Ground-state phase diagram of the 3-state Potts model on the checkerboard lattice

The infinite checkerboard lattice consists of the integer points (x, y) with x + y odd, with metric R² = x² + y². Only symmetries that also keep the grid of points with x and y both even count. Each site has one of 3 colours s, and H = Σ J δ(sᵢ, sⱼ), counting each pair once, with couplings labelled by symmetry class.

class | R² | example | pairs per site
1 | 2 | (1,0) to (0,1) | 2
2 | 4 | (−1,0) to (1,0) | 1
3 | 8 | (−1,0) to (1,2) | 2

Bound the ground-state energy per site, E₀, for all real J₁, J₂ and J₃.

With spatial averages P = ⟨δ(sᵢ, sⱼ)⟩, the energy per site is E = 2J₁P₁ + J₂P₂ + 2J₃P₃. An inequality that holds in every state of a small cluster can be averaged over all the cluster's symmetry images. That makes it a linear constraint on these moments in any configuration, periodic or not. Below, a, b, c, … are the values on a cluster's sites, in order, and brackets give the classes of their pairs.

On the straight row a (0,−1), b (1,0), c (2,1) [ab, bc in class 1; ac in 3], weights 1, −1, 1 give ⟨Σ N²⟩ = 3 − 4P₁ + 2P₃ ≥ 1, or L₁ = 1 − 2P₁ + P₃ ≥ 0. Here N is the total weight of the sites of one colour, and 3 integers with a given sum have the least Σ N² when as equal as possible.
On the right triangle a (−1,0), b (1,0), c (0,1) [ac, bc in 1; ab in 2], weights 1, 1, −1 give ⟨Σ N²⟩ = 3 − 4P₁ + 2P₂ ≥ 1, or L₂ = 1 − 2P₁ + P₂ ≥ 0.
On the square a (0,−1), b (−1,0), c (1,0), d (0,1) [ab, ac, bd, cd in 1; ad, bc in 2], unit weights give ⟨Σ N²⟩ = 4 + 8P₁ + 4P₂ ≥ 4+1+1, or L₃ = −1 + 4P₁ + 2P₂ ≥ 0.
On a (−1,0), b (1,0), c (−2,1), d (0,1), e (1,2) [ac, ad, bd, de in 1; ab in 2; be, cd in a further class 2′, with R² = 4; ae in 3; bc, ce in a further class 4, with R² = 10], weights 2, −1, 1, 1, 1 give ⟨Σ N²⟩ = 8 + 8P₁ − 4P₂ + 4P₃ ≥ 4+1+1, or L₄ = 1 + 4P₁ − 2P₂ + 2P₃ ≥ 0.

These, with the obvious P₁ ≥ 0, P₂ ≥ 0, 1 − P₂ ≥ 0, P₃ ≥ 0 and 1 − P₃ ≥ 0, enclose a polytope with 11 vertices. As E is linear, its least value at a vertex bounds E₀ from below.

vertex | k with Lₖ = 0 | P₁ | P₂ | P₃ | E
I | 1, 2 | 1 | 1 | 1 | 2J₁ + J₂ + 2J₃
II | – | 0 | 1 | 1 | J₂ + 2J₃
III | 2 | 1/2 | 0 | 1 | J₁ + 2J₃
IV | 3 | 1/4 | 0 | 1 | (J₁ + 4J₃)/2
V | 4 | 0 | 1 | 1/2 | J₂ + J₃
VI | 3 | 0 | 1/2 | 1 | (J₂ + 4J₃)/2
VII | 3, 4 | 0 | 1/2 | 0 | J₂/2
VIII | 1 | 1/2 | 1 | 0 | J₁ + J₂
IX | 1, 2 | 1/2 | 0 | 0 | J₁
X | 4 | 1/4 | 1 | 0 | (J₁ + 2J₂)/2
XI | 3 | 1/4 | 0 | 0 | J₁/2

Periodic structures realize these:
I: colour 1 everywhere.
II: colour 1 where x ≡ 0 mod 2; otherwise colour 2 (2-site cell).
III: colour 1 where x + y ≡ 1 mod 4; otherwise colour 2 (4-site √2×√2 cell).
IV: colour 1 at (1,0); colour 2 at (0,1); otherwise colour 3, with periods (2,2), (2,−2) (4-site √2×√2 cell).
V: colour 1 where y ≡ 0 mod 4; colour 2 for 2; otherwise colour 3 (4-site cell).
VI: colour 1 at (1,0); colour 2 at (1,2); otherwise colour 3, with periods (2,2), (2,−2) (4-site √2×√2 cell).
VII: colour 1 where y ≡ 0 mod 3; colour 2 for 2; otherwise colour 3 (6-site cell).
VIII: colour 1 at (1,0), (3,0), (0,1), (0,3); otherwise colour 2, with periods (4,0), (0,4) (8-site 2×2 cell).
IX: colour 1 at (1,0), (0,1), (2,1), (1,2); otherwise colour 2, with periods (4,0), (0,4) (8-site 2×2 cell).
X: colour 1 at (0,1), (0,3); colour 2 at (1,0), (3,0); otherwise colour 3, with periods (4,0), (0,4) (8-site 2×2 cell).
XI: colour 1 at (0,1), (2,1); colour 2 at (1,0), (1,2), (2,3); otherwise colour 3, with periods (4,0), (0,4) (8-site 2×2 cell).

As all 11 are realized, the bound is always exact. A realized vertex is a ground state wherever no adjacent vertex (in brackets) is lower, for example:
V: J₃ ≥ 0 (II), J₂ + 2J₃ ≤ 0 (VII), J₁ ≥ 2J₃ (X).
VI: J₂ ≥ 0 (II), J₁ ≥ J₂ (IV), J₃ ≤ 0 (VII).
VII: J₂ + 2J₃ ≥ 0 (V), J₃ ≥ 0 (VI), J₁ + J₂ ≥ 0 (X), J₁ ≥ J₂ (XI).
VIII: J₁ + 2J₃ ≥ 0 (I), J₂ ≤ 0 (IX), J₁ ≤ 0 (X).
IX: J₁ + J₂ + 2J₃ ≥ 0 (I), J₃ ≥ 0 (III), J₂ ≥ 0 (VIII), J₁ ≤ 0 (XI).
X: 2J₃ ≥ J₁ (V), J₁ + J₂ ≤ 0 (VII), J₁ ≥ 0 (VIII).
XI: J₃ ≥ 0 (IV), J₂ ≥ J₁ (VII), J₁ ≥ 0 (IX).

The last table starts from the box in which each moment has its own range, and admits the Lₖ by cluster size. It counts the region's vertices and those that a structure realizes. The searches whose results were kept took 0.1 s.

inequalities | vertices | realized | relative volume
none | 8 | 2 | 1.68
up to 3 sites | 8 | 5 | 1.12
up to 4 sites | 10 | 9 | 1.02
up to 5 sites | 11 | 11 | 1.00